A four-state model of the occupation of 1a₂ in cis-diazene, bounded by hand

cis-Diazene, HNNH, is a chain H–N–N–H with dihedral angle τ (0° is cis), with its middle bond along z, lying in the yz plane when planar. It has N–H = 1.05 Å, N–N = 1.23 Å, ∠HNN = 113° and τ = 0°. Take the Coulomb Hamiltonian Ĥ of 8 electrons (8 more are frozen) in 8 orbitals: 3a₁² 4a₁² 1b₁² 3b₂² of Hartree–Fock (RHF) in cc-pVDZ, and the 4 virtual combinations closest to the STO-3G space. A is the occupation of 1a₂, the number of electrons in that orbital.

Keep only the RHF determinant Φ and the normalized parts 1b₁² → 1a₂² of ĤΦ, 4a₁ 1b₁ → 1a₂ 5b₂ of ĤΦ and 3a₁ 1b₁ → 1a₂ 5b₂ of ĤΦ. In that order, rounding defines a finite model. With rows separated by semicolons, the energy above Φ's, in 0.01 Eh, is
H = [0, 17, 15, 15; 17, 74, 14, 14; 15, 14, 151, 7; 15, 14, 7, 172],
and A = 0.1B, with
B = [0, 0, 0, 0; 0, 20, 0, 0; 0, 0, 10, 0; 0, 0, 0, 10].
Enclose ⟨B⟩ in the lowest eigenvector ψ of H, whose eigenvalue is E₀. Bounds are rounded outwards.

The bounds on s² and 2sΔ, and the second proof's energy U, are rounded up before they are used. Widths and the percentage come from the printed numbers.

Without its first row and column, H has Gershgorin discs that start at 74 − 14 − 14 = 46, 151 − 14 − 7 = 130 and 172 − 14 − 7 = 151. By interlacing, its second eigenvalue is at least β = 46. The discs of B give 0 ≤ B ≤ 20. A trial vector with mean energy U and variance σ² is within an angle of ψ whose sine s obeys s² ≤ σ²/(σ² + (β − U)²). If B has mean b and variance Δ² in it, splitting ψ along and across it gives b − 2sΔ − s²(b − 0) ≤ ⟨B⟩ ≤ b + 2sΔ + s²(20 − b).

Φ itself has U = b = 0, σ² = 17² + 15² + 15² = 739 and Δ² = 0. So s² ≤ 739/(739 + 46²) ≈ 0.259, 2sΔ ≤ 0, and ⟨B⟩ lies in [0.0, 5.2].

First-order perturbation theory gives (1, −17/74, −15/151, −15/172), and 20 times that rounds to v = (20, −5, −2, −2). Then v·v = 433, Hv = (−145, −86, −86, −128) and Bv = (0, −100, −20, −20), so U = −2042/433 ≈ −4.7159, σ² = 52201/433 − U² ≈ 98.317, b = 580/433 ≈ 1.339 and Δ² = 10800/433 − b² ≈ 23.15. So s² ≤ 98.317/(98.317 + 50.716²) ≈ 0.0369, 2sΔ ≤ 1.85, and ⟨B⟩ lies in [−0.6, 3.9].

Correcting each entry but the first by its residual over H_ii − U gives (20, −5 + 109.6/78.7, −2 + 95.4/155.7, −2 + 137.4/176.7), and 5 times that rounds to v = (100, −18, −7, −6). Then v·v = 10409, Hv = (−501, 186, 149, 167) and Bv = (0, −360, −70, −60), so U = −55493/10409 ≈ −5.33125, σ² = 335687/10409 − U² ≈ 3.8274, b = 7330/10409 ≈ 0.704 and Δ² = 138100/10409 − b² ≈ 12.77. So s² ≤ 3.8274/(3.8274 + 51.331²) ≈ 0.00146, 2sΔ ≤ 0.274, and ⟨B⟩ lies in [0.42, 1.01].

A second proof needs no gap. If H + λB − L is positive, its mean in ψ gives λ⟨B⟩ ≥ L − E₀ ≥ L − U, with U = −5.331 from the last v. Each L is just under the lowest eigenvalue of H + λB, found numerically, at the best of 12 round λ of each sign. For λ = 0.5 and L = −5 that matrix is [5, 17, 15, 15; 17, 89, 14, 14; 15, 14, 161, 7; 15, 14, 7, 182]. Eliminating from the last row up, exactly but shown rounded, leaves [3.7637, 15.8462, 14.4231; 15.8462, 87.9231, 13.4615; 14.4231, 13.4615, 160.7308], then [2.4695, 14.6382; 14.6382, 86.7956], and finally 2.4695 − 14.6382²/86.7956 ≈ 0.0007. All pivots are positive, so ⟨B⟩ ≥ (−5 + 5.331)/0.5 = 0.662.

For λ = −0.5 and L = −5.79 that matrix is [5.79, 17, 15, 15; 17, 69.79, 14, 14; 15, 14, 151.79, 7; 15, 14, 7, 172.79]. Eliminating from the last row up, exactly but shown rounded, leaves [4.4878, 15.7847, 14.3923; 15.7847, 68.6557, 13.4328; 14.3923, 13.4328, 151.5064], then [3.1206, 14.5086; 14.5086, 67.4647], and finally 3.1206 − 14.5086²/67.4647 ≈ 0.0005. All pivots are positive, so ⟨B⟩ ≤ (−5.79 + 5.331)/(−0.5) = 0.918.

The second proof's interval is 2.3 times narrower than the first proof's best. Together they put ⟨B⟩ in [0.662, 0.918], and this model's ⟨A⟩ in [0.0662, 0.0918]. Diagonalization (uncertified) gives E₀ = −5.354, a second eigenvalue of 71.9 against β = 46, and ⟨B⟩ = 0.781, of whose size the width is 33%. With all ¹A₁ states of these orbitals, ⟨A⟩ would be 0.08; the bounds cover neither the truncation nor the rounding.